Bounds on the magnetization of the t–J–V model on the trimerized chain at n = 1/3

Spin-½ electrons move on an infinite one-dimensional lattice with sites A, B and C in each cell, and the operators c are projected so that no site is doubly occupied. Each cell's bonds, with the far end's cell offset in brackets, are of two types:
  α (in trimers): A–B, B–C, with t = 1, V = 1, J = 0.4
  β (between trimers): C–A(1), with t = 0.7, V = 0.7, J = 0.2
Each site has two bonds.

  H = Σ_bonds [−t T_ij + V n_i n_j + J(S_i·S_j − (1/4) n_i n_j)],

with T_ij = Σ_σ (c†_iσ c_jσ + h.c.), n_i = n_i↑ + n_i↓ and S_i the spin at i. There are n = 1/3 electrons per site, or 1 per cell. Let m be twice the total Sᶻ per site, and e(m) the lowest energy per site at that m. How large can m be in a ground state, with and without a field term −b m?

Bounds are rounded outwards (lower ones down, upper ones up), and the lines' intercepts down. Percentages come from the printed numbers.

Lower bounds come from Anderson's argument. In a symmetry-averaged state equivalent terms have equal means, so one cell of H − μ Σ n_i − 2bSᶻ has the same mean as any cluster operator h with the same total coefficient for each type of term. That mean is at least the lowest level of h over all particle numbers. The equivalent sites are A ~ C. The coefficients are optimized on the sites A0 B0 C0 A1 B1, and then on A0 B0 C0 A1 B1 C1 A2 B2 C2, there with T_ij and S_i·S_j allowed on further pairs, in 4 s a point. Sites are named by position, so B1 is site B of cell 1. Upper bounds are from matrix-product states of bond dimension up to 56. The gap between the two is given relative to the energy 0.5835 that the lowest trial state gains over uncorrelated sites, filled at random. These have energy 0.0907.

At m = 1/15, with sites numbered from 1 as listed, the coefficients on five sites, at μ = −0.95 and b = 0.02, round to
  h = −0.46 T_12 − 1.04 T_23 − 0.5 T_45 − 0.7 T_34 + 0.37 S_1·S_2 + 0.16 S_2·S_3 + 0.27 S_4·S_5 + 0.2 S_3·S_4 + 0.7 n_1 n_2 + 0.59 n_2 n_3 + 0.51 n_4 n_5 + 0.65 n_3 n_4 + 0.22 n_1 + 0.99 n_3 + 0.69 n_4 + 0.66 n_2 + 0.29 n_5 − 0.09 Sᶻ_1 + 0.05 Sᶻ_3 − 0.04 Sᶻ_4 − 0.01 Sᶻ_2 − 0.03 Sᶻ_5.
With 0, 1, 2, … electrons the lowest levels are about 0.00, −0.595, −0.594, −0.04, 1.54, 4.76. The proved minimum gives e ≥ [−0.5951 − 0.95 + 0.02 × 0.2]/3 = −0.5137. A separate certificate, not shown, has less rounded coefficients, and its own minimum over all particle numbers gives −0.5127.

At m = 2/9, the coefficients on five sites, at μ = −0.92 and b = 0.02, round to
  h = −0.46 T_12 − 1.05 T_23 − 0.49 T_45 − 0.7 T_34 + 0.26 S_1·S_2 + 0.3 S_2·S_3 + 0.24 S_4·S_5 + 0.2 S_3·S_4 + 0.61 n_1 n_2 + 0.69 n_2 n_3 + 0.5 n_4 n_5 + 0.65 n_3 n_4 + 0.22 n_1 + 0.96 n_3 + 0.66 n_4 + 0.63 n_2 + 0.29 n_5 − 0.08 Sᶻ_1 + 0.04 Sᶻ_3 − 0.04 Sᶻ_4 − 0.01 Sᶻ_2 − 0.03 Sᶻ_5.
The levels are about 0.00, −0.626, −0.622, −0.08, 1.49, 4.71. The proved minimum gives e ≥ [−0.6259 − 0.92 + 0.02 × 2/3]/3 ≥ −0.5109. A separate certificate with less rounded coefficients gives −0.5099.

The table's other lower bounds, including all those on 9 sites, come from separate certificates that are not shown. Unless stated otherwise, what follows uses the better lower bound in each row. Full polarization is m = 1/3. Each certificate holds at every m, as a line of slope b below e(m).
m | lower bound, 5 sites | lower bound, 9 sites | upper bound | gap | the better bound's line
0 | −0.5132 | −0.4990 | −0.4928 | 1.1% | −0.499
1/15 | −0.5127 | −0.4988 | −0.4926 | 1.1% | −0.4992 + 0.005m
1/9 | −0.5120 | −0.4985 | −0.4922 | 1.1% | −0.4998 + 0.011m
1/6 | −0.5109 | −0.4975 | −0.4915 | 1.0% | −0.5005 + 0.018m
1/5 | −0.5103 | −0.4969 | −0.4910 | 1.0% | −0.5005 + 0.018m
2/9 | −0.5099 | −0.4965 | −0.4906 | 1.0% | −0.5005 + 0.018m
1/3 | −0.5077 | −0.4944 | −0.4887 | 0.98% | –
At full polarization any large enough b will do, so no line is listed.

Without a field, no line may lie above a trial energy at the ground state's m. Here the state with m = 0 reaches −0.4928, and the table's lines give no useful limit on m. By convexity and spin reversal e(0) is the minimum, so full polarization costs at most −0.4887 + 0.4990 = 0.0103 per site. These bounds do not show that it costs anything.

Convexity also brackets the field that holds a given m between chords (lower limits under 0.01 are left out):
  m = 1/15: b ≤ (−0.4887 + 0.4988)/(4/15) ≤ 0.04
  m = 1/9: b ≤ (−0.4887 + 0.4985)/(2/9) ≤ 0.05
  m = 1/6: b ≤ (−0.4887 + 0.4975)/(1/6) ≤ 0.06
  m = 1/5: b ≤ (−0.4887 + 0.4969)/(2/15) ≤ 0.07
  m = 2/9: b ≤ (−0.4887 + 0.4965)/(1/9) ≤ 0.08